Sharing out the kinetic energy in He₂H₆⁹⁺ as a piece of the triangular lattice

Nuclei 1–8, of charges 1, 2, 1, 1, 1, 1, 2, 1, are fixed in the xy plane at (0,1), (1,2), (2,3), (3,2), (4,1), (5,0), (6,1) and (7,2), with x in units of 0.3 and y in units of 0.3√3. An electron in ℝ³, at distances r₁, …, r₈ from them, has H = −½Δ − 1/r₁ − 2/r₂ − 1/r₃ − 1/r₄ − 1/r₅ − 1/r₆ − 2/r₇ − 1/r₈ in atomic units. How well do fragments of fewer than 8 nuclei bound its ground energy E from below?

Bounds are rounded outwards (lower ones down, upper ones up). Gaps, and the percentages of them closed, come from the printed bounds.

The point group C₂h makes the sites within {1,8}, {2,7}, {3,6} and {4,5} equivalent. The distances are
site | to 1 | to 2 | to 3 | to 4 | to 5 | to 6 | to 7 | to 8
1 | 0 | 0.6 | 1.2 | 1.04 | 1.2 | 1.59 | 1.8 | 2.16
2 | 0.6 | 0 | 0.6 | 0.6 | 1.04 | 1.59 | 1.59 | 1.8
3 | 1.2 | 0.6 | 0 | 0.6 | 1.2 | 1.8 | 1.59 | 1.59
4 | 1.04 | 0.6 | 0.6 | 0 | 0.6 | 1.2 | 1.04 | 1.2

If H is an average of Hamiltonians with charges on fewer sites, E is at least the average of their ground energies, since H's ground state is a trial state for each of these fragments. If each fragment's weight is shared among its images under C₂h, it's enough to match the total charges 2 on {1,8}, 4 on {2,7}, 2 on {3,6} and 2 on {4,5}. Single atoms do best with charge 10 each and the weights 1/5, 2/5, 1/5 and 1/5, which gives E ≥ −50. For more sites, a search with linear programs picks weights, and charges in steps of 0.5. Beyond pairs it skips some sets of sites, favouring the most spread out. Pairs are certified in spheroidal coordinates, larger fragments by Birman–Schwinger.

With nearest-neighbour pairs:
−½Δ − 5/r₁ − 5/r₂ (sites 0.6 apart) ≥ −22.78, weight 2/5
−½Δ − 5/r₂ − 5/r₃ (sites 0.6 apart) ≥ −22.78, weight 2/5
−½Δ − 5/r₄ − 5/r₅ (sites 0.6 apart) ≥ −22.78, weight 1/5
The charges add up: (2/5)(5) = 2 on {1,8}; (2/5)(5) + (2/5)(5) = 4 on {2,7}; (2/5)(5) = 2 on {3,6}; (1/5)(10) = 2 on {4,5}. So E ≥ −(2/5)(22.78) − (2/5)(22.78) − (1/5)(22.78) ≥ −22.78.

With all pairs:
−½Δ − 5/r₁ − 5/r₈ (sites 2.16 apart) ≥ −14.82, weight 1/5
−½Δ − 5/r₂ − 5/r₇ (sites 1.59 apart) ≥ −15.72, weight 2/5
−½Δ − 5/r₃ − 5/r₅ (sites 1.2 apart) ≥ −16.97, weight 2/5
The charges add up: (1/5)(10) = 2 on {1,8}; (2/5)(10) = 4 on {2,7}; (2/5)(5) = 2 on {3,6}; (2/5)(5) = 2 on {4,5}. So E ≥ −(1/5)(14.82) − (2/5)(15.72) − (2/5)(16.97) ≥ −16.04.

With triples:
−½Δ − 3/r₁ − 3/r₃ − 3.5/r₇ (sites 1.2, 1.8, 1.59 apart) ≥ −9.98, weight 6/17
−½Δ − 3.5/r₁ − 3/r₄ − 3.5/r₇ (sites 1.04, 1.8, 1.04 apart) ≥ −12.02, weight 16/119
−½Δ − 4/r₁ − 3.5/r₄ − 4/r₇ ≥ −14.64, weight 2/17
−½Δ − 3/r₂ − 3/r₄ − 4/r₇ (sites 0.6, 1.59, 1.04 apart) ≥ −13.87, weight 31/119
−½Δ − 3/r₃ − 3/r₄ − 4/r₆ (sites 0.6, 1.8, 1.2 apart) ≥ −13.28, weight 16/119
The charges add up: (6/17)(3) + (16/119)(3.5) + (2/17)(4) = 2 on {1,8}; (6/17)(3.5) + (16/119)(3.5) + (2/17)(4) + (31/119)(7) = 4 on {2,7}; (6/17)(3) + (16/119)(7) = 2 on {3,6}; (16/119)(3) + (2/17)(3.5) + (31/119)(3) + (16/119)(3) = 2 on {4,5}. So E ≥ −(6/17)(9.98) − (16/119)(12.02) − (2/17)(14.64) − (31/119)(13.87) − (16/119)(13.28) ≥ −12.26.

With quadruples:
−½Δ − 1.5/r₁ − 2.5/r₂ − 2.5/r₇ − 1.5/r₈ (sites 0.6, 1.8, 2.16, 1.59, 1.8, 0.6 apart) ≥ −8.23, weight 2/33
−½Δ − 3/r₁ − 3/r₃ − 2/r₅ − 2.5/r₇ (sites 1.2, 1.2, 1.8, 1.2, 1.59, 0.6 apart) ≥ −11.41, weight 58/99
−½Δ − 3/r₁ − 2.5/r₄ − 1/r₅ − 3/r₇ (sites 1.04, 1.2, 1.8, 0.6, 1.04, 0.6 apart) ≥ −11.39, weight 2/99
−½Δ − 2.5/r₂ − 1.5/r₃ − 1.5/r₆ − 2.5/r₇ (sites 0.6, 1.59, 1.59, 1.8, 1.59, 0.6 apart) ≥ −8.47, weight 8/99
−½Δ − 3/r₂ − 3/r₄ − 4/r₇ (sites 0.6, 1.59, 1.04 apart) ≥ −13.87, weight 25/99
The charges add up: (2/33)(3) + (58/99)(3) + (2/99)(3) = 2 on {1,8}; (2/33)(5) + (58/99)(2.5) + (2/99)(3) + (8/99)(5) + (25/99)(7) = 4 on {2,7}; (58/99)(3) + (8/99)(3) = 2 on {3,6}; (58/99)(2) + (2/99)(3.5) + (25/99)(3) = 2 on {4,5}. So E ≥ −(2/33)(8.23) − (58/99)(11.41) − (2/99)(11.39) − (8/99)(8.47) − (25/99)(13.87) ≥ −11.61.

All 8 nuclei together, with 11 Sturmian shells each, give −10.852 ≤ E ≤ −10.833 in 1.8 s. Gaps are measured from −10.833.
fragments | site sets tried | lower | gap/(−E) | previous gap closed | added time
atoms | 4 | −50 | 362% | – | –
nearest-neighbour pairs | 5 | −22.78 | 110% | 69% | 90 ms
all pairs | 16 | −16.04 | 48% | 56% | 0.4 s
triples | 15 | −12.26 | 13% | 73% | 16 s
quadruples | 12 | −11.61 | 7.2% | 46% | 40 s

By weight, the chosen pairs are 1.55 apart, against 1.15 over all 28 pairs. Searching again without one pair and its equivalents takes −16.04 to −16.24 for {2,7}, −16.14 for {3,5} and −16.06 for {1,8}. The pair bound lets each fragment choose its own state, with these uncertified moments:
state | ⟨−½Δ⟩ | ⟨1/r⟩ at 1,8 | ⟨1/r⟩ at 2,7 | ⟨1/r⟩ at 3,6 | ⟨1/r⟩ at 4,5
{1,8}, charges 5, 5 | 12.5 | 2.73 | – | – | –
{2,7}, charges 5, 5 | 12.2 | – | 2.79 | – | –
{3,5}, charges 5, 5 | 11.5 | – | – | 2.84 | 2.84
all 8 | 2.9 | 0.982 | 1.48 | 1.17 | 1.78
On average they pay 12.0 of kinetic energy for 28.0 of attraction, where the real state pays 2.9 for 13.7.

The nuclei repel by at least 45.31, so the −22.78 from nearest-neighbour pairs, unlike the atoms' bound, puts this geometry above −2, the energy of He⁺ and 7 distant bare nuclei.